Bounds on the spin states of two spin-1 ions joined by two ligands at 100°

The cluster has eight orbitals and 12 electrons, with model parameters in eV:
- ions A and B: orbitals d₁ and d₂ at ε = 0; U = 3, J = 0.5
- ligands L and M: orbitals x and y at ε = −6; U = 3, J = 0.6
Each atom has Σ εᵢnᵢ + U Σ nᵢ↑nᵢ↓, plus Kanamori's (U − 5J/2)nᵢnⱼ − 2J Sᵢ·Sⱼ + J(c†ᵢ↑c†ᵢ↓cⱼ↓cⱼ↑ + h.c.) for each pair of its orbitals. The hopping −t Σσ (c†ᵢσ cⱼσ + h.c.) has t = 1.15 for A(d₁)–L(x) and A(d₁)–M(x); t = −1.15 for B(d₁)–L(x) and B(d₁)–M(x); t = 0.96 for A(d₁)–L(y), B(d₁)–L(y), A(d₁)–M(y) and B(d₁)–M(y).

E(S) is this finite model's lowest energy with total spin S, measured from −21 eV, the rounded minimum without hopping. Which spin is lowest, and how much of the Hilbert space does a proof need?

Bounds are rounded outwards (lower ones down, upper ones up, after a tiny safety margin that can shift even round values). Unless stated otherwise, differences and percentages come from the printed numbers.

Write n(s) for an atom with n electrons and spin s. The atomic multiplets used below are
- A and B: 1(1/2) at 0; 2(1) at 1.5; 2(0) at 2.5; 3(1/2) at 6.5
- L and M: 2(1) at −10.8; 2(0) at −9.6 and −8.4; 3(1/2) at −12; 4(0) at −12

Sort the states of spin S into classes by the multiplet on each atom, merging classes that differ by a symmetry of the bond pattern. If a state's parts have lengths xₖ, then ⟨H⟩ ≥ Σ fₖxₖ² − 2Σ τₖₗxₖxₗ, where fₖ is class k's atomic energy and τₖₗ, for l < k, is the norm of the hopping between two classes. So this comparison matrix's lowest eigenvalue bounds E(S) from below. H also conserves the parity of the electron count in each of {A(d₁), L(x), L(y), M(x), M(y), B(d₁)}, A(d₂) and B(d₂), so each parity sector can have its own matrix, and E(S) is at least the least of their bounds. Numerically a lowest state lies in (even, odd, odd) for S = 0, 1 and 2. There the matrix has nine classes for S = 0, nine classes for S = 1 and four classes for S = 2.

class | A L M B | f | τ to earlier rows, S = 0 | τ to earlier rows, S = 1 | τ to earlier rows, S = 2 | x² at the bound, S = 0 | true weight
1 | 2(1) 4(0) 4(0) 2(1) | 0 | – | – | – | 0.577 | 0.772
2 | 2(1) 4(0) 4(0) 2(0) | 1 | no such state | – | no such state | – | –
3 | 2(0) 4(0) 4(0) 2(0) | 2 | – | no such state | no such state | 0.016 | 0.00002
4 | 3(1/2) 4(0) 4(0) 1(1/2) | 3.5 | – | – | no such state | 0.083 | 0.004
5 | 3(1/2) 4(0) 3(1/2) 2(1) | 5 | 3.00 to 1, 2.59 to 4 | 3.00 to 1, 2.12 to 2, 2.59 to 4 | 3.00 to 1 | 0.266 | 0.210
6 | 3(1/2) 4(0) 3(1/2) 2(0) | 6 | 3.00 to 3, 1.50 to 4 | 2.12 to 2, 1.50 to 4 | no such state | 0.028 | 0.0005
7 | 3(1/2) 3(1/2) 3(1/2) 3(1/2) | 10 | 2.16 to 5, 2.16 to 6 | 2.22 to 5, 1.85 to 6 | 2.30 to 5 | 0.015 | 0.008
8 | 3(1/2) 4(0) 2(1) 3(1/2) | 11.2 | 1.06 to 5, 1.83 to 6 | 1.83 to 5, 1.50 to 6 | 2.12 to 5 | 0.004 | 0.001
9 | 3(1/2) 4(0) 2(0) 3(1/2) | 12.4 | 1.83 to 5, 1.06 to 6 | 1.83 to 5, 1.06 to 6 | no such state | 0.006 | 0.004
10 | 3(1/2) 4(0) 2(0) 3(1/2) | 13.6 | 1.83 to 5, 1.06 to 6 | 1.83 to 5, 1.06 to 6 | no such state | 0.005 | 0.0002

With their entries unrounded, the matrices' lowest eigenvalues are at least −2.0348, −2.7071 and −1.5608. Next, keep all states below a cut in f. Alone they give an upper bound. Keeping their coupling to the rest, whose own block is replaced by floors from its comparison matrix, gives a lower bound. For S = 0 the cuts keep 1, 5, 34, 82 and 224 of 336 states. The last row is a verified diagonalization, and the others took 1.4 s in all.

method | E(0) | E(1) | E(2)
classes by charge alone | ≥ −3.5951 | ≥ −2.9908 | ≥ −1.6931
classes by multiplet | ≥ −2.8358 | ≥ −3.7096 | ≥ −1.6931
classes by multiplet and parity | ≥ −2.0348 | ≥ −2.7071 | ≥ −1.5608
cut at 1 eV | [−2.035, 0.001] | [−2.708, 0.001] | [−1.561, 0.001]
cut at 3 eV | [−2.035, 0.001] | [−2.708, 0.001] | [−1.561, 0.001]
cut at 6 eV | [−1.609, −1.412] | [−1.848, −1.408] | [−1.542, −1.402]
cut at 10 eV | [−1.560, −1.412] | [−1.637, −1.409] | [−1.542, −1.402]
cut at 16 eV | [−1.5593, −1.5592] | [−1.5537, −1.5536] | [−1.5419, −1.5418]
all states | [−1.55930, −1.55929] | [−1.55364, −1.55363] | [−1.54186, −1.54185]

For S = 0 the multiplet bound in the sector shown misses the last row's upper end by 0.47551 eV, or 30% of |E(0)|, which measures the gain from hopping. Making the true state's couplings between classes all negative accounts for 0.1% of the unrounded slack; that part is interference around loops of classes. Finer classes needn't help: for S = 1, splitting the charge classes by multiplet lowers the bound. The ground state is a singlet, and the triplet is 5.65 to 5.67 meV higher. Given its upper bound, the rows down to the cut at 16 eV already exclude the other spins shown. Comparing the bounds by multiplet and parity with each other would wrongly favour S = 1. Successive intervals from S = 0 are in the ratio 1 : 2.08, where a Heisenberg coupling gives 1 : 2 and pure double exchange gives equal ones.

With every hopping scaled, the bound by multiplet and parity and a numerical eigenvector give these brackets.

factor | E(0) | E(1) | E(2) | width/|E(0)|
0.25 | [−0.1139, −0.1109] | [−0.1207, −0.1109] | [−0.11102, −0.11087] | 2.7%
0.5 | [−0.473, −0.430] | [−0.577, −0.429] | [−0.4310, −0.4289] | 10%
1.5 | [−5.233, −4.033] | [−6.328, −3.600] | [−3.110, −3.054] | 30%
2 | [−9.326, −7.531] | [−10.412, −6.261] | [−4.887, −4.784] | 24%